Weighted clusters for a compass-type model on the bilayer kagome lattice, K = (0.2, 1)

Spins 1/2 with Pauli matrices σ = (X, Y, Z) sit on the infinite bilayer kagome lattice. Its 2D cell has six sites (A1 to A6), and A2(0,−1) is A2 shifted by (0,−1) cells. Each cell's 15 bonds form two symmetry classes:
class 1, K₁ = 0.2: x-bonds A1–A2(0,−1), A1–A3(1,−1), A2–A3(1,0), A4–A5(0,−1), A4–A6(1,−1), A5–A6(1,0); y-bonds A1–A2, A1–A3, A2–A3, A4–A5, A4–A6, A5–A6 (in a layer, making separate nets)
class 2, K₂ = 1: z-bonds A1–A4, A2–A5, A3–A6 (rungs, making dimers)
H = Σ K σᵞᵢσᵞⱼ counts each bond once. Here γ is the bond's own axis. Bound the ground-state energy per site, e.

Bounds are rounded outwards (lower ones down, upper ones up), and a tiny safety margin can shift even round values. Gaps and percentages come from the printed numbers.

Let k₁, k₂ be the means of ⟨σᵞσᵞ⟩ over each class. Then e = 0.4 k₁ + 0.5 k₂. A symmetry that permutes the bonds' axes permutes X, Y and Z with them, by a rotation that includes time reversal if the permutation is odd. A site's half of its bonds splits by axis into anticommuting sums, with norms (0.2, 0.2, 0.5) at A1. Their squares add, so e ≥ −√(0.2² + 0.2² + 0.5²) ≥ −0.5745.

Any state bounds e from above. These repeat a unit along the given cell vectors, perhaps with commuting or disjoint gates on top, so that interval arithmetic can evaluate them on the infinite lattice.
optimized unit | repeated by | e ≤
six unentangled spins | (1,0) (0,1) | −0.5 + 10⁻⁶
six spins with 15 commuting gates exp(−iθSᶻSᶻ), one a bond, in local axes | (1,0) (0,1) | −0.5179
one 12-site cluster | (1,0) (1,−2) | −0.5194
one 6-site cluster joined by two 3-site gates | (1,0) (0,1) | −0.5275

For Anderson's cluster bound, spread one cell's total couplings, 2.4 for k₁ and 3 for k₂, over the matching terms in a cluster, to make an operator W. Averaged over its symmetry copies, ⟨W⟩ = 6e in the ground state, so e ≥ λ/6 for its lowest eigenvalue λ. The weights can be tuned, and other terms added with weights that cancel over equivalent places, since neither changes that average. These are six of 43 clusters tried with tuned weights, each the best trade-off of bound and simplicity in its size range, except III, picked as a weaker contrast:
I, A1 with four of its five neighbours: A1, A2(0,−1), A3(1,−1), A2, A4
II, A1 with its five neighbours: A1, A4, A2, A3, A2(0,−1), A3(1,−1)
III, a class-1 triangle with three of its nine neighbours: A1, A2(0,−1), A3(1,−1), A4, A5(0,−1), A6(1,−1)
IV, a class-1 triangle with six of its nine neighbours: A1, A2(0,−1), A3(1,−1), A4, A6(1,−1), A3, A1(1,−1), A2, A2(1,−1)
V, a class-2 bond with its eight neighbours: A1, A4, A2, A3, A5, A6, A2(0,−1), A5(0,−1), A3(1,−1), A6(1,−1)
VI, a class-1 triangle with its nine neighbours: A1, A2(0,−1), A3(1,−1), A4, A5(0,−1), A6(1,−1), A2, A3, A1(0,−1), A3(0,−1), A1(1,−1), A2(1,−1)

The table has certified lower bounds on e, with the number of free weights in brackets. The gap is from a row's best bound to the best trial state's energy, relative to that energy's magnitude, 0.5275.
cluster | sites | bonds by class | equal weights | tuned weights | added pair terms | added four-site terms | gap | seconds
I | 5 | 4+1 | −0.6100 | −0.5428 (3) | −0.5428 (18) | −0.5428 (44) | 2.9% | 0.1
II | 6 | 6+1 | −0.6334 | −0.5327 (1) | −0.5327 (3) | none free | 0.99% | 0.3
III | 6 | 6+3 | −0.5541 | none free | −0.5541 (1) | none free | 5.0% | 0.4
IV | 9 | 10+2 | −0.5910 | −0.5324 (5) | −0.5324 (36) | not run | 0.93% | 0.7
V | 10 | 12+5 | −0.5472 | −0.5325 (2) | −0.5325 (9) | not run | 0.95% | 0.9
VI | 12 | 15+3 | −0.5909 | −0.5324 (3) | −0.5324 (18) | not run | 0.93% | 2
On IV, tuned weights close 92% of the gap from −0.5910 and added pair terms none. The 5 sites of I beat the 6 of III by 0.0113.

Number the sites of II from 1 to 6. Each row's terms share its weight evenly.
for | terms | equal weight | mean in a ground state of that W | tuned weight
k₁ | 1–3, 1–4, 1–5, 1–6 | 1.6 | 0.000 | 2.204
k₁ | 3–4, 5–6 | 0.8 | −1.000 | 0.196
k₂ | 1–2 | 3 | −1.000 | 3
Equal weights let k₁ be −1.000 on 3–4 but 0.000 on the equivalent 1–3. Tuning gives these two terms the weights 0.098 and 0.55, and both means become −0.147 in a mixture of the tuned W's lowest states. With these rounded weights, interval Cholesky factorization proves W ≥ −3.1961, so e ≥ −0.5327.

The best lower bound is the table's entry for IV with tuned weights, whose certificate isn't printed. So −0.5324 ≤ e ≤ −0.5275, which is 0.0275 to 0.0324 below the unentangled state's −0.5.
uncertified mean | optimum of cluster IV | best trial state | difference × coefficient in e
k₁ | −0.1443 | −0.1175 | 0.0107
k₂ | −0.9492 | −0.9611 | −0.0060
The last column adds up to 0.0047, which differs from cluster IV's gap of 0.0049 owing to rounding.

Retuning cluster IV, without added terms, at other values of K₁ gives these bounds, beside its uncertified means:
K₁ | e ≥ | k₁ | k₂
−0.4 | −0.6860 | 0.44 | −0.67
−0.2 | −0.5464 | 0.24 | −0.90
0 | −0.5001 | 0.00 | −1.00
0.4 | −0.6055 | −0.21 | −0.87
0.6 | −0.6986 | −0.25 | −0.80
1 | −0.9131 | −0.28 | −0.70
Used as a trial state at another K₁, the original ground state has energy e + (2k₁)(K₁ − 0.2), which can't be below that row's bound. Since e ≤ −0.5275, K₁ = 0.4 gives k₁ ≥ (−0.6055 + 0.5275)/0.4 ≥ −0.195 and K₁ = 0 gives k₁ ≤ (−0.5001 + 0.5275)/(−0.4) ≤ −0.068.